Young-diagram inequalities for an SU(4) strip with three sites, three pentagons and two hexagons per cell

For each n ∈ ℤ, the sites aₙ, bₙ and cₙ have four states (colours), P swaps two sites, and

H = Σₙ [2 [P(aₙ, bₙ) + P(cₙ, aₙ₊₂) + P(bₙ, cₙ) + P(bₙ, cₙ₊₁)] + P(aₙ, aₙ₊₁)].

Bound the ground-state energy per cell, e, in exact rationals.

Bounds are rounded outwards (lower ones down, upper ones up), but values after ≈ are rounded to the nearest. The gap and percentages come from the printed bounds.

Averaged over n, let x = ⟨P(aₙ, bₙ) + P(cₙ, aₙ₊₂)⟩/2, y = ⟨P(aₙ, aₙ₊₁)⟩, z = ⟨P(bₙ, cₙ)⟩ and u = ⟨P(bₙ, cₙ₊₁)⟩, so that e = 4x + y + 2z + 2u. A block here is two groups of sites, with one coupling inside each and one between them. The sum P(A) of all swaps in a group equals Σ(column − row) over the boxes of its Young diagram, which has at most four rows and is written by row lengths. The swaps across are P(A; B) = P(A ∪ B) − P(A) − P(B), and α⊗β → γ gives the diagrams of A, B and A ∪ B. A block's lowest level, averaged over its images under the lattice's symmetries, is a linear inequality on the means, and a linear program combines these.

Single bonds give x ≥ −1, y ≥ −1, z ≥ −1 and u ≥ −1, so e ≥ −4 − 1 − 2 − 2 = −9. Such blocks of three or four gain nothing in x, y, z and u alone.

Blocks of five sites:
- P(c₁, a₂, b₃, a₄; a₃) is least for [211]⊗[1] → [2111], at −5 + 2 = −3, so x + y ≥ −3/2 (the last optimum had −2).
Then e = 3x + (x + y) + 2z + 2u ≥ −3 − 3/2 − 2 − 2 = −17/2 = −8.5. An optimal point is x = −1, y = −1/2, z = −1, u = −1. Such blocks of six gain nothing in x, y, z and u alone.

Bring in the uncoupled p = ⟨P(aₙ, cₙ) + P(bₙ, aₙ₊₂)⟩/2, which must cancel in the end:
- P(c₁, a₂, b₃, c₃, a₄; a₃) is least for [221]⊗[1] → [2211], at −5 + 2 = −3, tied with [311]⊗[1] → [3111], so 2x + 2y + p ≥ −3.
- P(a₁, c₁, c₂, a₃; b₁) is least for [211]⊗[1] → [2111], at −5 + 2 = −3, so x + z + u + p ≥ −3.
- 2P(a₁, c₁; b₁) − P(a₁, c₁) is least for [11]⊗[1] → [111], at 2(−3 + 1) − (−1) = −3, tied with [2]⊗[1] → [21], so 2x + 2z − p ≥ −3.
Then e = x + (1/2)(2x + 2y + p) + (1/3)(x + z + u + p) + (5/6)(2x + 2z − p) + (5/3)u ≥ −1 − 3/2 − 1 − 5/2 − 5/3 = −23/3 ≈ −7.6667. An optimal point is x = −1, y = −1/3, z = −2/3, u = −1, p = −1/3.

Bring in the uncoupled q = ⟨P(bₙ, bₙ₊₁) + P(cₙ, cₙ₊₁)⟩/2 and r = ⟨P(aₙ, cₙ₊₁) + P(bₙ, aₙ₊₃)⟩/2, which must cancel in the end:
- 2P(a₁, b₂, c₃; a₂, c₂) − P(a₂, c₂) is least for [111]⊗[2] → [2111], at 2(−5 + 3 − 1) − 1 = −7, tied with [21]⊗[11] → [2111] and [21]⊗[2] → [221], so 2x + 2y + 2z − p + 2q + 4r ≥ −7.
- 3P(a₁, c₁, c₂; b₁) − P(a₁, c₁, c₂) is least for [111]⊗[1] → [1111], at 3(−6 + 3) − (−3) = −6, tied with [21]⊗[1] → [211] and [3]⊗[1] → [31], so 3x + 3z + 3u − p − q − r ≥ −6.
- P(b₁, a₂, c₃, a₄; b₂, c₂) is least for [211]⊗[2] → [2211], at −5 + 2 − 1 = −4, tied with [22]⊗[11] → [2211], [22]⊗[2] → [222] and [31]⊗[11] → [3111], so x + u + p + q ≥ −2.
- 2P(b₁, c₂; a₁) − P(b₁, c₂) is least for [11]⊗[1] → [111], at 2(−3 + 1) − (−1) = −3, tied with [2]⊗[1] → [21], so 2x − u + 2r ≥ −3.
Then e = (17/21)x + (5/42)(2x + 2y + 2z − p + 2q + 4r) + (8/21)(2x + 2y + p) + (4/7)(3x + 3z + 3u − p − q − r) + (1/42)(2x + 2z − p) + (1/3)(x + u + p + q) + (1/21)(2x − u + 2r) ≥ −17/21 − 5/6 − 8/7 − 24/7 − 1/14 − 2/3 − 1/7 = −149/21 ≈ −7.0952. An optimal point is x = −1, y = −1/3, z = −2/3, u = −5/7, p = −1/3, q = 1/21, r = −6/7.

All two-group blocks of up to six among nine consecutive sites (ordered a₁, b₁, c₁, a₂, …), with 17 unknowns, give e ≥ −6.9103 from 12 inequalities, a separate certificate that is not printed. The uncoupled p, q and r were picked with hindsight, by trying subsets of the means in this program's certificate.

From above, take products of antisymmetrized blocks. A swap is −1 inside one, and between blocks its mean is the chance of equal colours. Periods of 1, 2, 3 and 4 cells were searched.
- Single sites, repeated every two cells: give colour 1 to a₁, b₂, colour 2 to b₁, a₂ and colour 3 to c₁, c₂. Then x = 0, y = 0, z = 0 and u = 0, so e ≤ 0.
- Pairs, repeated every four cells: antisymmetrize a₁b₁ in colours {1, 2}, c₁a₃ in colours {3, 4}, a₂b₂ in colours {1, 2}, c₂a₄ in colours {3, 4}, b₃c₃ in colours {3, 4} and b₄c₄ in colours {1, 2}. Then x = (−4×1 + 2×1/2 + 2×0)/8 = −3/8, y = (2×1/2 + 2×0)/4 = 1/4, z = (2×0 − 2×1)/4 = −1/2 and u = 0, so e ≤ −9/4 = −2.25.
- Up to four sites, repeated every four cells: antisymmetrize a₁b₁c₁a₃ in a singlet, a₂b₂c₂c₃ in a singlet and b₃a₄b₄c₄ in a singlet. Then x = (−4×1 + 4×1/4)/8 = −3/8, y = 1/4, z = (−3×1 + 1/4)/4 = −11/16 and u = (2×1/4 − 2×1)/4 = −3/8, so e ≤ −27/8 = −3.375.

Numerically, weighted clusters of 8 sites certify e ≥ −6.775 (0.5 s for the best cluster tried), and a matrix-product state of bond dimension 32 certifies e ≤ −4.399 (17 s). The gap between the rational bounds −6.9103 (from all two-group blocks) and −27/8 is 3.535, about 53% of the best upper bound's depth below the infinite-temperature energy of 2.25.

The matrix-product state has x = −0.583, y = −0.072, z = −0.695, u = −0.304, p = −0.106, q = 0.151 and r = 0.203 (uncertified).

With coupling J on the x, z and u bonds, e = 2Jx + y + Jz + Ju. Leaving out the uncoupled pairs, the inequalities above give:

J | optimal x, y, z, u | e ≥
0 to 1/2 | −1/2, −1, −1, −1 | −1 − 3J
1/2 to 4 | −1, −1/2, −1, −1 | −1/2 − 4J